Temple and Schur bounds for Fe₄ as a sulfide-bridged cubane

Sites 1, 4 are Fe³⁺ (s = 5/2); sites 2, 3 are Fe²⁺ (s = 2). H = Σ J Sᵢ·Sⱼ over 6 bonds (model values, cm⁻¹):
J = 300 on 1–2, 1–4, 3–4
J = 280 on 1–3
J = 250 on 2–4
J = 50 on 2–3
Bound E(S), the lowest energy of total spin S, and find the ground state's spin.

Bounds are rounded outwards (lower ones down, upper ones up), and the squared elements w and the terms of Schur's sum are rounded up. Errors and differences come from the printed numbers.

With S(…) summing spins, H is H₀ = 50 S₂·S₃ + 280 S₁·S(2,3) + 300 S(1,2,3)·S₄ plus V = 20 S₁·S₂ − 50 S₂·S₄. If S(2,3) and S(1,2,3) have spins a and b, H₀ has Kambe's levels ε = −115 a(a+1) − 10 b(b+1) + 150 S(S+1) − 2837.5. Piece by piece,
  20 S₁·S₂ ≥ −20×2×(5/2 + 1) = −140
  −50 S₂·S₄ ≥ −50×2×(5/2) = −250
So V ≥ −140 − 250 = −390.

By Weyl, a sector's nth level is at least its nth ε − 390; ρ is this bound for n = 2. Its first Kambe state has ⟨H⟩ = η ≥ E, where each bond of V adds J × projection factors × the dot product of the groups it joins. V's squared elements w to other states follow from 6j symbols, and only nonzero ones are listed. Temple gives E ≥ η − Σw/(ρ − η) if η < ρ. The Schur complement gives E ≥ L if L < ρ and Σ w/(ε − 390 − L) ≤ η − L.

S = 0, 5 multiplets: (a, b) = (4, 5/2) at ε = −5225, (3, 5/2) at −4305, (2, 5/2) at −3615, (1, 5/2) at −3155, …
  η = −5225 + 20×(1/2)×(−10) − 50×(4/7)×(−35/4) = −5075, and ρ = −4695.
  To (3, 5/2) at −4305: w = (20 + 50)²×20/7 = 14000
  Temple: E ≥ −5075 − 14000/380 ≥ −5111.9.
  Schur: L = −5108.9 works, as 14000/413.9 ≤ 33.825 ≤ 33.9.

S = 1, 13 multiplets: (a, b) = (4, 7/2) at ε = −4995, (4, 5/2) at −4925, (4, 3/2) at −4875, (3, 7/2) at −4075, …
  η = −4995 + 20×(1/2)×(−13/2) − 50×(3/7)×(−45/4) = −67465/14, between −4818.93 and −4818.92, and ρ = −5315.
  To (4, 5/2) at −4925: w = 50²×275/294 < 2339
  To (3, 7/2) at −4075: w = (7×20 + 5×50)²×495/5488 < 13719
  To (3, 5/2) at −4005: w = 50²×1375/2058 < 1671
  Temple fails, as η ≥ ρ.
  Schur: L = −5319.9 works, as 2339/4.9 + 13719/854.9 + 1671/924.9 ≤ 477.35 + 16.05 + 1.81 = 495.21 ≤ 500.97.

S = 2, 18 multiplets: (a, b) = (4, 9/2) at ε = −4485, (4, 7/2) at −4395, (4, 5/2) at −4325, (4, 3/2) at −4275, …
  η = −4485 + 20×(1/2)×(−2) − 50×(4/11)×(−55/4) = −4255, and ρ = −4785.
  To (4, 7/2) at −4395: w = 50²×5/4 = 3125
  To (3, 9/2) at −3565: w = (9×20 + 5×50)²×4/63 < 11740
  To (3, 7/2) at −3475: w = 50²×275/252 < 2729
  Temple fails, as η ≥ ρ.
  Schur: L = −4791.1 works, as 3125/6.1 + 11740/836.1 + 2729/926.1 ≤ 512.3 + 14.05 + 2.95 = 529.3 ≤ 536.1.

Diagonalization certifies −5091.4010 ≤ E(0) ≤ −5091.4009. Errors from that upper end, relative to η − E ≈ −5075 + 5091.4009 = 16.4009, with Schur and Ritz keeping the lowest Kambe states exactly:
  Weyl: ≥ −5615 (3193%)
  Temple: ≥ −5111.9 (125%)
  1 state: ≥ −5108.9 (107%), ≤ −5075 (100%)
  2 states: ≥ −5091.57 (1.0%), ≤ −5090.98 (2.6%)
  3 states: ≥ −5091.4029 (0.012%), ≤ −5091.3928 (0.049%)
With the true second level, about −4252.02, in place of ρ, Temple's formula would give −5075 − 14000/822.98 ≈ −5092.01, an error of 3.7%.

For other spins Weyl gives E(3) ≥ −4085 from (4, 11/2), E(4) ≥ −3015 from (4, 13/2), E(5) ≥ −1515 from (4, 13/2), and no less for the rest. That leaves S = 0 and 1 open. With every sector diagonalized, E(0) ≤ −5091.4009 and any other spin has E ≥ −4892.47, so 0 is lowest, by at least 198.9309 cm⁻¹.